A one-dimensional cluster A₃B₂ with contact forces

The real line holds three bosons A of mass 1 and two bosons B of mass 4. H = Σpᵢ²/2mᵢ + Σgᵢⱼδ(xᵢ − xⱼ) over ten pairs (ħ = 1), where g(AA) = 0, g(AB) = −1 and g(BB) = −2. Is A₃B₂ stable, and where is the bottom E of its spectrum?

Decimal bounds, including those on the margin of stability, are rounded outwards (lower ones down, upper ones up). Percentages come from the printed bounds.

A pair of reduced mass μ has the cusp exp(−κ|x|), with κ = −μg: κ(AA) = 0 × 1/2 = 0, κ(AB) = 1 × 4/5 = 4/5 and κ(BB) = 2 × 2 = 4. So AB is bound at −½ × 4/5 × 1 = −2/5 and B₂ is bound at −½ × 4 × 2 = −4.

Hall–Post: the internal kinetic energy is the sum of the pairs' relative ones with weights (mᵢ + mⱼ)/11, and each weight divides that pair's energy. That gives E ≥ −6 × (2/5)/(5/11) − 4/(8/11) = −539/50 = −10.7800.

Barta: E is at least the least Hψ/ψ of any positive ψ. The product ψ of the ten cusps cancels every δ, and decays in each gap at the rate a = Σκ of the pairs spanning it. With vᵢ = −∂ᵢ ln ψ/mᵢ, the six orderings up to reflection have
ordering | a | v | Hψ/ψ = −Σ½mv² | probability
AAABB | 8/5, 16/5, 24/5, 32/5 | −8/5, −8/5, −8/5, −2/5, 8/5 | −32/25 − 32/25 − 32/25 − 8/25 − 128/25 = −232/25 | 64/379
AABAB | 8/5, 16/5, 32/5, 32/5 | −8/5, −8/5, −4/5, 0, 8/5 | −32/25 − 32/25 − 32/25 − 128/25 = −224/25 | 48/379
AABBA | 8/5, 16/5, 32/5, 8/5 | −8/5, −8/5, −4/5, 6/5, 8/5 | −32/25 − 32/25 − 32/25 − 72/25 − 32/25 = −8 | 192/379
ABAAB | 8/5, 32/5, 32/5, 32/5 | −8/5, −6/5, 0, 0, 8/5 | −32/25 − 72/25 − 128/25 = −232/25 | 24/379
ABABA | 8/5, 32/5, 32/5, 8/5 | −8/5, −6/5, 0, 6/5, 8/5 | −32/25 − 72/25 − 72/25 − 32/25 = −208/25 | 48/379
BAAAB | 32/5, 32/5, 32/5, 32/5 | −8/5, 0, 0, 0, 8/5 | −128/25 − 128/25 = −256/25 | 3/379
The least value, in BAAAB, proves E ≥ −256/25 = −10.2400. The probabilities go as 1/Πa, halved for ABABA and BAAAB with no separate mirror image, and averaging gives E ≤ −16064/1895 ≤ −8.4770.

The v need not be a gradient. Squaring ∂ᵢ + mᵢvᵢ proves E ≥ −max Σ½mv² whenever the separation speeds of two neighbours, before and after their exchange, add up to at least −2g: 0 for AA, 2 for AB and 4 for BB. The optimum rounds to this, with v reversed and negated in mirror images.
ordering | v | Σ½mv²
AAABB | −1.48, −1.48, −1.48, −0.45, 1.55 | 8.4956
AABAB | −1.58, −1.58, −0.8, 0.17, 1.54 | 8.53405
AABBA | −1.65, −1.65, −0.82, 1.18, 1.81 | 8.49015
ABAAB | −1.67, −1.13, 0.09, 0.09, 1.5 | 8.45635
ABABA | −1.76, −1.17, 0, 1.17, 1.76 | 8.5732
BAAAB | −1.46, 0, 0, 0, 1.46 | 8.5264
In AABBA, for instance, AA has 2 × 0 = 0, AB has 0.83 + 1.17 = 2 with ABABA, BB has 2 × 2 = 4 and BA has 0.63 + 1.37 = 2 with AABAB. Hence E ≥ −8.5732.

For an upper bound, let the rate in a gap depend freely on the two groups that it separates: a = 1.7 for A–A₂B₂, 6.3 for B–A₃B, 3.3 for A₂–AB₂, 6.4 for AB–A₂B and 4.7 for B₂–A₃.
ordering | probability | v | Σ½mv² | contacts Σga
AAABB | 0.1790 | −1.7, −1.6, −1.4, −0.4, 1.575 | 8.986 | −4.7 − 12.6 = −17.3
AABAB | 0.1314 | −1.7, −1.6, −0.775, 0.1, 1.575 | 8.893 | −3.3 − 6.4 − 6.3 = −16
AABBA | 0.4871 | −1.7, −1.6, −0.775, 1.175, 1.7 | 8.133 | −3.3 − 12.8 − 1.7 = −17.8
ABAAB | 0.0678 | −1.7, −1.175, 0, 0.1, 1.575 | 9.173 | −1.7 − 6.4 − 6.3 = −14.4
ABABA | 0.1256 | −1.7, −1.175, 0, 1.175, 1.7 | 8.413 | −1.7 − 6.4 − 6.4 − 1.7 = −16.2
BAAAB | 0.0091 | −1.575, −0.1, 0, 0.1, 1.575 | 9.933 | −6.3 − 6.3 = −12.6
The unrounded entries give E ≤ −8.4877, and sums of 3, 8 and 24 such functions, with identical particles told apart and then symmetrized, give −8.4919, −8.4939 and −8.4949 (2.9 s).

Against E ≤ −8.4949, relative gaps are 27% for Hall–Post, 21% for Barta and 0.12% for the unrounded v, whose bound is −8.5052 (20 ms). Uncertified, the optimum's multipliers (and the trial state) give probability 0.466 (0.481) to AABBA, 0.196 (0.186) to AAABB and 0.137 (0.134) to AABAB, the trial state's three likeliest orderings, while ⟨δ⟩ is 0.80 (0.81) for AA, 1.41 (1.41) for AB and 4.28 (4.28) for BB.

The same bound on the fragments gives thresholds of at least −6.9889 for A + A₂B₂, at least −5.4866 for A₂ + AB₂, −4 for B₂ + A₃, at least −1.2227 for B + A₃B and at least −1.2082 for AB + A₂B. So A₃B₂ is stable, by at least 1.5060, or about 18% of |E|.